Order of two Bloch levels at M in a tetragonal lattice with space group P4₂/m

A particle in the infinite continuum has H = −∇² + V, with

V = 0.8 C₁ + 0.8 C₂ − 0.5 C₃
C₁ = cos x + cos y
C₂ = cos x cos z − cos y cos z
C₃ = cos(2x + y) + cos(x − 2y)

The coordinates are the phases bᵢ·r of the cell's reciprocal basis, so ∇² = ∂x² + ∂y² + 1.5∂z², with energies in units of ħ²b₁²/2m. Reciprocal vectors G = (h, j, l) have integer entries, and |G|² = h² + j² + 1.5l².

At Bloch vector k = (1/2, 1/2, 0), sector A is even under (x, y, z) → (−x, −y, −z), and odd under (−y, x, −z + π). Sector B is even under (−x, −y, −z) and (−y, x, z + π). Bound their lowest levels, E_A and E_B, and Δ = E_B − E_A.

Bounds are rounded outwards (lower ones down, upper ones up). Percentages, and bounds on Δ for this V, come from the printed numbers.

Term by term V ≥ −(0.8×2 + 0.8×2 + 0.5×2) = −4.2, and subdividing the cell proves V ≥ v = −2.42.

Sector A has symmetrized waves of kinetic energy 0.5, 2, 2.5, …, of which 14 are needed.

function | kinetic energy t | mean square
f₁ = sin(x/2) sin(y/2) | 0.5 | 1/4
f₂ = cos(x/2) cos(y/2) cos z | 2 | 1/8
f₃ = cos(3x/2 + y/2) − cos(x/2 − 3y/2) | 2.5 | 1
f₄ = cos(3x/2 − y/2) − cos(x/2 + 3y/2) | 2.5 | 1
f₅ = cos(3x/2 + y/2) cos z + cos(x/2 − 3y/2) cos z | 4 | 1/2
f₆ = cos(3x/2 − y/2) cos z + cos(x/2 + 3y/2) cos z | 4 | 1/2
f₇ = sin(3x/2) sin(3y/2) | 4.5 | 1/4
f₈ = cos(3x/2) cos(3y/2) cos z | 6 | 1/8
f₉ = cos(5x/2 + y/2) − cos(x/2 − 5y/2) | 6.5 | 1
f₁₀ = cos(5x/2 − y/2) − cos(x/2 + 5y/2) | 6.5 | 1
f₁₁ = cos(5x/2 − y/2) cos z + cos(x/2 + 5y/2) cos z | 8 | 1/2
f₁₂ = cos(5x/2 + 3y/2) − cos(3x/2 − 5y/2) | 8.5 | 1
f₁₃ = cos(7x/2 + y/2) − cos(x/2 − 7y/2) | 12.5 | 1
f₁₄ = sin(5x/2) sin(5y/2) | 12.5 | 1/4

C₁f₁ = −f₁ − (1/4) f₃ + (1/4) f₄
C₂f₁ = −(1/4) f₅ + (1/4) f₆
C₃f₁ = −(1/4) f₃ − (1/2) f₇ + (1/4) f₉ − (1/4) f₁₂
Vf₁ = −0.8 f₁ − 0.075 f₃ + 0.2 f₄ − 0.2 f₅ + 0.2 f₆ + 0.25 f₇ − 0.125 f₉ + 0.125 f₁₂
C₁f₄ = f₁ + (1/2) f₃ + f₇ + (1/2) f₁₀
C₂f₄ = f₂ − (1/2) f₅ − f₈ + (1/2) f₁₁
C₃f₄ = −f₄ + (1/2) f₁₃ + f₁₄
Vf₄ = 0.8 f₁ + 0.8 f₂ + 0.4 f₃ + 0.5 f₄ − 0.4 f₅ + 0.8 f₇ − 0.8 f₈ + 0.4 f₁₀ + 0.4 f₁₁ − 0.25 f₁₃ − 0.5 f₁₄

So f₁ has energy θ = 0.5 − 0.8 = −0.3, and squared couplings (after normalization) w₃ = 0.075²×4 = 0.0225, w₄ = 0.2²×4 = 0.16, w₅ = 0.2²×2 = 0.08, w₆ = 0.2²×2 = 0.08, w₇ = 0.25² = 0.0625, w₉ = 0.125²×4 = 0.0625 and w₁₂ = 0.125²×4 = 0.0625. Orthogonal to f₁ and f₄, H ≥ t + v ≥ 2 − 2.42 = −0.42. So E = −0.534 is a lower bound if the Schur complement of H − E on f₁ and f₄ is nonnegative. Each other function lowers that by at most the product of its couplings over t + v − E, which leaves 1/4 × [[a, b], [b, c]], with
a = 0.234 − 0.0225/0.614 − 0.16/2.114 − 0.0625/2.614 − 0.0625/4.614 − 0.0625/6.614 ≥ 0.0747
c = 14.136 − 0.32/0.114 − 0.64/0.614 − 0.32/2.114 − 0.64/2.614 − 0.32/4.114 − 0.64/4.614 − 0.32/6.114 − 0.5/10.614 ≥ 9.5744
|b| = |0.8 + 0.12/0.614 − 0.16/2.114 − 0.2/2.614| ≤ 0.8433
As a > 0 and ac ≥ b², E_A ≥ −0.534. From above, f₁ + u f₄ has energy (−0.3 + 1.6 u + 12 u²)/(1 + 4 u²), and u = −0.06 gives E_A ≤ −0.347.

Sector B starts at t = 0.5, 2, 2.5, …, of which 14 are needed.

function | t | mean square
g₁ = cos(x/2) cos(y/2) | 0.5 | 1/4
g₂ = sin(x/2) sin(y/2) cos z | 2 | 1/8
g₃ = cos(3x/2 + y/2) + cos(x/2 − 3y/2) | 2.5 | 1
g₄ = cos(3x/2 − y/2) + cos(x/2 + 3y/2) | 2.5 | 1
g₅ = cos(3x/2 + y/2) cos z − cos(x/2 − 3y/2) cos z | 4 | 1/2
g₆ = cos(3x/2 − y/2) cos z − cos(x/2 + 3y/2) cos z | 4 | 1/2
g₇ = cos(3x/2) cos(3y/2) | 4.5 | 1/4
g₈ = sin(3x/2) sin(3y/2) cos z | 6 | 1/8
g₉ = cos(5x/2 + y/2) + cos(x/2 − 5y/2) | 6.5 | 1
g₁₀ = cos(5x/2 − y/2) + cos(x/2 + 5y/2) | 6.5 | 1
g₁₁ = cos(5x/2 − y/2) cos z − cos(x/2 + 5y/2) cos z | 8 | 1/2
g₁₂ = cos(5x/2 + 3y/2) + cos(3x/2 − 5y/2) | 8.5 | 1
g₁₃ = cos(7x/2 + y/2) + cos(x/2 − 7y/2) | 12.5 | 1
g₁₄ = cos(5x/2) cos(5y/2) | 12.5 | 1/4

C₁g₁ = g₁ + (1/4) g₃ + (1/4) g₄
C₂g₁ = (1/4) g₅ + (1/4) g₆
C₃g₁ = (1/4) g₃ + (1/2) g₇ + (1/4) g₉ + (1/4) g₁₂
Vg₁ = 0.8 g₁ + 0.075 g₃ + 0.2 g₄ + 0.2 g₅ + 0.2 g₆ − 0.25 g₇ − 0.125 g₉ − 0.125 g₁₂
C₁g₄ = g₁ + (1/2) g₃ + g₇ + (1/2) g₁₀
C₂g₄ = g₂ − (1/2) g₅ − g₈ + (1/2) g₁₁
C₃g₄ = g₄ + (1/2) g₁₃ + g₁₄
Vg₄ = 0.8 g₁ + 0.8 g₂ + 0.4 g₃ − 0.5 g₄ − 0.4 g₅ + 0.8 g₇ − 0.8 g₈ + 0.4 g₁₀ + 0.4 g₁₁ − 0.25 g₁₃ − 0.5 g₁₄

Here θ = 0.5 + 0.8 = 1.3, and w₃ = 0.075²×4 = 0.0225, w₄ = 0.2²×4 = 0.16, w₅ = 0.2²×2 = 0.08, w₆ = 0.2²×2 = 0.08, w₇ = 0.25² = 0.0625, w₉ = 0.125²×4 = 0.0625 and w₁₂ = 0.125²×4 = 0.0625. Keeping g₁ and g₄, with E = −0.47 below 2 − 2.42:
a = 1.77 − 0.0225/0.55 − 0.16/2.05 − 0.0625/2.55 − 0.0625/4.55 − 0.0625/6.55 ≥ 1.603
c = 9.88 − 0.32/0.05 − 0.64/0.55 − 0.32/2.05 − 0.64/2.55 − 0.32/4.05 − 0.64/4.55 − 0.32/6.05 − 0.5/10.55 ≥ 1.589
|b| = |0.8 − 0.12/0.55 + 0.16/2.05 + 0.2/2.55| ≤ 0.739
As a > 0 and ac ≥ b², E_B ≥ −0.47. From above, g₁ + u g₄ has energy (1.3 + 1.6 u + 8 u²)/(1 + 4 u²), and u = −0.23 gives E_B ≤ 1.12.

So far −0.123 ≤ Δ ≤ 1.654, which leaves the order open. Now let P project on a sector's n functions of least kinetic energy, listed above or not. Ritz's upper bound ignores the rest. Schur's lower bound keeps the couplings to them, but lowers V to −2.42 among them. Aronszajn's lowers W = V + 2.42 ≥ 0 to WP(PWP)⁻¹PW, and also bounds the second level, which Temple's inequality needs.

sector | n | Ritz (upper) | Schur | Aronszajn | Temple | (upper − best lower)/splitting | time
A | 1 | −0.30 | −0.67 | −0.62 | no bound | 25% | 4 ms
A | 4 | −0.361 | −0.462 | −0.452 | −0.514 | 7.2% | 4 ms
A | 11 | −0.413 | −0.428 | −0.427 | −0.453 | 1.1% | 5 ms
A | 25 | −0.42351 | −0.42379 | −0.42378 | −0.42501 | 0.021% | 6 ms
A | 57 | −0.4237437 | −0.4237473 | −0.4237473 | −0.4237799 | 0.00029% | 11 ms
B | 1 | 1.30 | −0.43 | −0.43 | no bound | 137% | 4 ms
B | 4 | 0.96 | 0.61 | 0.68 | no bound | 22% | 4 ms
B | 11 | 0.865 | 0.830 | 0.832 | 0.012 | 2.6% | 5 ms
B | 25 | 0.84001 | 0.83907 | 0.83911 | 0.79791 | 0.071% | 6 ms
B | 57 | 0.8392509 | 0.8392459 | 0.8392460 | 0.8387902 | 0.00039% | 11 ms

Hence 1.2629897 ≤ Δ ≤ 1.2629982, and A is lower. Among all the levels at this k (uncertified), E_A is band 1 and E_B is band 4.

First-order perturbation theory gives Δ = 1.6. Second order gives −0.3 − 0.1825/2 − 0.16/3.5 − 0.0625/4 − 0.0625/6 − 0.0625/8 ≈ −0.471 for A, which is provably too low, by about 3.7% of |Δ|. For B it gives 1.3 − 0.1825/2 − 0.16/3.5 − 0.0625/4 − 0.0625/6 − 0.0625/8 ≈ 1.129, which is provably too high, by about 23% of |Δ|.

With λV in place of V, second order predicts Δ ≈ 1.6 λ.

λ | predicted | certified Δ
−1 | −1.60 | [−1.27, −1.26]
0.25 | 0.400 | [0.397, 0.398]
0.5 | 0.800 | [0.779, 0.780]
1 | 1.60 | [1.26, 1.27]
2 | 3.20 | [1.01, 1.02]
4 | 6.40 | [0.483, 0.484]